Building the Kantorovich potential of three electrons on 10 sites of a triangular lattice

A finite lattice model has three electrons, at most one per site. Along two unit vectors at 60°, the sites are A (2,0), B (3,0), C (4,0), D (2,1), E (3,1), F (1,2), G (2,2), H (3,2), J (0,3), K (1,3):

   A B C
    D E
   F G H
  J K

The Coulomb pair energy 60/r is rounded to w = 60, 35, 30, 23, 20, 17 at squared distances r² = 1, 3, 4, 7, 9, 13. The mean occupations are ρ = A 0.1, B 0.2, C 0.3, D 0.2, E 0.3, F 0.2, G 0.4, H 0.6, J 0.3, K 0.4. A plan is a mixture of configurations (lists of occupied sites) with these means, and V is the least mean repulsion of any plan. No quantum state with these occupations has less.

The pair energies are
   B  C  D  E  F  G  H  J  K
A 60 30 60 35 35 30 23 23 23
B    60 60 60 30 35 30 20 23
C       35 60 23 30 35 17 20
D          60 60 60 35 30 35
E             35 60 60 23 30
F                60 30 60 60
G                   60 35 60
H                      23 35
J                         60

Given any potential u on the sites, call a configuration's repulsion minus its sum of u its net energy. If c is the lowest of the 120 net energies, averaging gives V ≥ c + Σ u_i ρ_i. Start from u = 0. The lowest configuration is AHJ, so V ≥ c = 23 + 23 + 23 = 69.

If every lowest configuration has at most k electrons in a set S, but ρ(S) > k, raising u on S by δ gains δ(ρ(S) − k), until a fuller configuration ties. Each step scans many sets for an S with a large gain. It lists the configurations that are lowest, then one that ties with them soonest and its present net energy. A site written twice counts double, and is raised by 2δ.
1. S = DEFGH has ρ = 1.7 but gets 1 from AHJ. AFH has 2 there, at 88, so δ = 19. Now u = (0, 0, 0, 19, 19, 19, 19, 19, 0, 0), c = 50, V ≥ 82.3.
2. S = GK has ρ = 0.8 but gets none from AFH, AHJ, CFH, DHJ. AHK has 1 there, at 81 − 19 = 62, so δ = 12. Now u = (0, 0, 0, 19, 19, 19, 31, 19, 0, 12), c = 50, V ≥ 91.9.
3. S = EGH has ρ = 1.3 but gets 1 from AFH, AHJ, AHK, CFH, DHJ. AGH has 2 there, at 113 − 31 − 19 = 63, so δ = 13. Now u = (0, 0, 0, 19, 32, 19, 44, 32, 0, 12), c = 37, V ≥ 95.8.
4. S = BDEGK has ρ = 1.5 but gets at most 1 from AFH, AGH, AHJ, AHK, CFH, DHJ. DHK has 2 there, at 105 − 19 − 32 − 12 = 42, so δ = 5. Now u = (0, 5, 0, 24, 37, 19, 49, 32, 0, 17), c = 32, V ≥ 98.3.
5. S = CEH has ρ = 1.2 but gets 1 from AGH, AHK, DHJ, DHK, EGJ. CFH has 2 there, at 88 − 19 − 32 = 37, so δ = 5. Now u = (0, 5, 5, 24, 42, 19, 49, 37, 0, 17), c = 27, V ≥ 99.3.
6. S = B has ρ = 0.2 but gets none from AGH, AHK, CFH, DHJ, DHK, EFH, EGJ, EHJ. BFH has 1 there, at 90 − 5 − 19 − 37 = 29, so δ = 2. Now u = (0, 7, 5, 24, 42, 19, 49, 37, 0, 17), c = 27, V ≥ 99.7.
7. S = ABCDE has ρ = 1.1 but gets 1 from AGH, AHK, BFH, BHK, CFH, DHJ, DHK, EFH, EGJ, EHJ. AEK has 2 there, at 88 − 42 − 17 = 29, so δ = 2. Now u = (2, 9, 7, 26, 44, 19, 49, 37, 0, 17), c = 25, V ≥ 99.9.
8. S = CGK has ρ = 1.1 but gets at most 1 from AEK, AGH, AHK, BFH, BHK, CFH, DHJ, DHK, EFH, EGJ, EHJ. CGJ has 2 there, at 82 − 7 − 49 = 26, so δ = 1. Now u = (2, 9, 8, 26, 44, 19, 50, 37, 0, 18), c = 24, V ≥ 100.
9. S = ABBCCDDEEGH has ρ = 3.1 but gets at most 3 from AEK, AGH, AHK, BHK, CFH, CGJ, DHK, EGJ. AEG has 4 there, at 125 − 2 − 44 − 50 = 29, so δ = 5. Now u = (7, 19, 18, 36, 54, 19, 55, 42, 0, 18), c = 9, V ≥ 100.5.

The lowest configurations can now be mixed into ρ, and such a plan attains the bound:
probability | configuration | repulsion | sum of u
0.2 | BHK | 30 + 23 + 35 = 88 | 79
0.2 | CFH | 23 + 35 + 30 = 88 | 79
0.2 | DHK | 35 + 35 + 35 = 105 | 96
0.2 | EGJ | 60 + 23 + 35 = 118 | 109
0.1 | AEG | 35 + 30 + 60 = 125 | 116
0.1 | CGJ | 30 + 17 + 35 = 82 | 73
Hence V = 0.2·88 + 0.2·88 + 0.2·105 + 0.2·118 + 0.1·125 + 0.1·82 = 100.5, which is 61.8 below the mean field, Σ_{i<j} w_ij ρ_i ρ_j = 162.3. Relative to that 61.8, the gap was 51% initially, 14% after step 2, 1.9% after step 5, 0.97% after step 7 and 0.81% after step 8.